Magnetization steps of spins 3/2 on a ring of 5 with a dangling site on each vertex

All 10 sites have spin s = 3/2. H = Σ J Sᵢ·Sⱼ over 10 bonds:
J = 1 on 1–2, 1–5, 1–6, 2–3, 2–7, 3–4, 3–8, 4–5, 4–9, 5–10
Bound the lowest energy E(S) of each total spin. With M the total Sᶻ, which M are provably the ground state's in H − hM?

Bounds on E(S) are rounded outwards (lower ones down, upper ones up), and the largest ε is rounded up. Gaps, steps and percentages come from the printed numbers.

The polarized state has E(15) = 10×2.25 = 22.5. A magnon Σ uᵢS⁻ᵢ lowers this by ε if εuᵢ = Σⱼ J sⱼ(uᵢ − uⱼ). Here Σⱼ J sⱼ is 4.5 on {1…5} and 1.5 on {6…10}, which leads to ε(ε − 3)(ε⁴ − (27/2)ε³ + 54ε² − (135/2)ε + 405/16)² = 0. The largest ε is the top root of ε⁴ − (27/2)ε³ + 54ε² − (135/2)ε + 405/16, just under 7.3141 (2-fold). With each spin split into 2s spins 1/2, magnons are bosons whose hard cores and SᶻSᶻ repulsion (J > 0) only raise the energy, so E(15 − k) ≥ 22.5 − 7.3141k, and ε is the saturation field.

For S = 10, split H − 5M into solvable pieces and their symmetry images, whose minima add up to a lower bound. S(A) sums the spins on the sites A, and a ⊗ b → c gives the sizes of two spins and of their sum. M′ is a piece's own M:
  0.5 S₁·S(2,6) − 1.25M′ is least at 3/2 ⊗ 3 → 3/2: 0.5×(−6) − 1.25×(3/2) = −4.875 [10 images]
Bonds in several pieces get their full J: 2×0.5 = 1 on 1–2, 1–6 (and bonds equivalent by symmetry). The pieces' fields total 4×1.25 = 5 on 1…5; 2×1.25 = 2.5 on 6…10. The field missing on single spins costs at most 5×2.5×(3/2) = 18.75. The sum is −10×4.875 − 18.75 = −67.5, so at M = S, E(S) ≥ −67.5 + 5S.

A moment bound minimizes ⟨H⟩ requiring only ⟨O†O⟩ ≥ 0 for spin polynomials O of a given degree (at degree 3, scalars and vectors on connected sites), and that S² acts as S(S+1) in the moments used. From degree 2 it also uses two facts about a sector's lowest state: ⟨[H, Sᵢ·Sⱼ×Sₖ]⟩ = 0, and ⟨[O, [H, O]]⟩ ≥ 0 for O = Σ c Sᵢ·Sⱼ. At S = 10 the sizes are 7 (<0.1 s), 128 (0.1 s) and 288 (0.3 s) moments. Certified bounds on E(S), with the pieces retuned for each S:
S | multiplets | magnons ≥ | pieces ≥ | degree 1 ≥ | degree 2 ≥ | degree 3 ≥ | trial ≤
14 | 9 | 15.185 | 13.500 | −0.199 | 14.837 | 15.166 | 15.186
13 | 45 | 7.871 | 4.500 | −5.920 | 7.899 | 8.179 | 8.494
12 | 165 | 0.557 | −3.500 | −10.982 | 1.684 | 2.040 | 2.471
11 | 485 | −6.757 | −10.500 | −15.403 | −3.814 | −3.405 | −2.886
10 | 1197 | −14.071 | −17.500 | −19.213 | −8.600 | −8.163 | −7.618
9 | 2553 | −21.385 | −20.750 | −22.449 | −12.681 | −12.239 | −11.597
8 | 4785 | −28.699 | −22.750 | −25.156 | −16.081 | −15.640 | −14.973
7 | 7965 | −36.013 | −24.750 | −27.390 | −18.842 | −18.404 | −17.720
6 | 11,845 | −43.327 | −26.500 | −29.207 | −21.019 | −20.604 | −19.928
5 | 15,753 | −50.641 | −27.500 | −30.663 | −22.689 | −22.317 | −21.755
4 | 18,657 | −57.956 | −28.000 | −31.808 | −23.939 | −23.619 | −23.036
3 | 19,425 | −65.270 | −28.500 | −32.680 | −24.850 | −24.570 | −24.068
2 | 17,225 | −72.584 | −29.000 | −33.310 | −25.481 | −25.225 | −24.821
1 | 11,925 | −79.898 | −29.500 | −33.719 | −25.867 | −25.626 | −25.358
0 | 4269 | −87.212 | −30.000 | −33.920 | −26.035 | −25.800 | −25.737

Relative to the spectrum's width, about 22.5 + 25.737 = 48.237, the worst gaps to the trial energies are 127% for magnons (at S = 0), 20% for pieces (at S = 10), 32% for degree 1 (at S = 14), 2.3% for degree 2 (at S = 7) and 1.4% for degree 3 (at S = 7).

M = S is lowest wherever its trial energy − hS is below the lower bound − hS′ of every other spin S′. That proves these steps below saturation:
  M = 0 between h = 0 and −25.626 + 25.737 = 0.111
  M = 13 between h = 8.494 − 2.04 = 6.454 and 15.185 − 8.494 = 6.691
  M = 14 between h = 15.186 − 8.179 = 7.007 and 22.5 − 15.186 = 7.314
The widest of these, at 14/15 of the full M, spans 4.2% of the saturation field. The table leaves M = 1, 2, 3, 4, 5, 6, 7, 8, 9, 10, 11 and 12 undecided.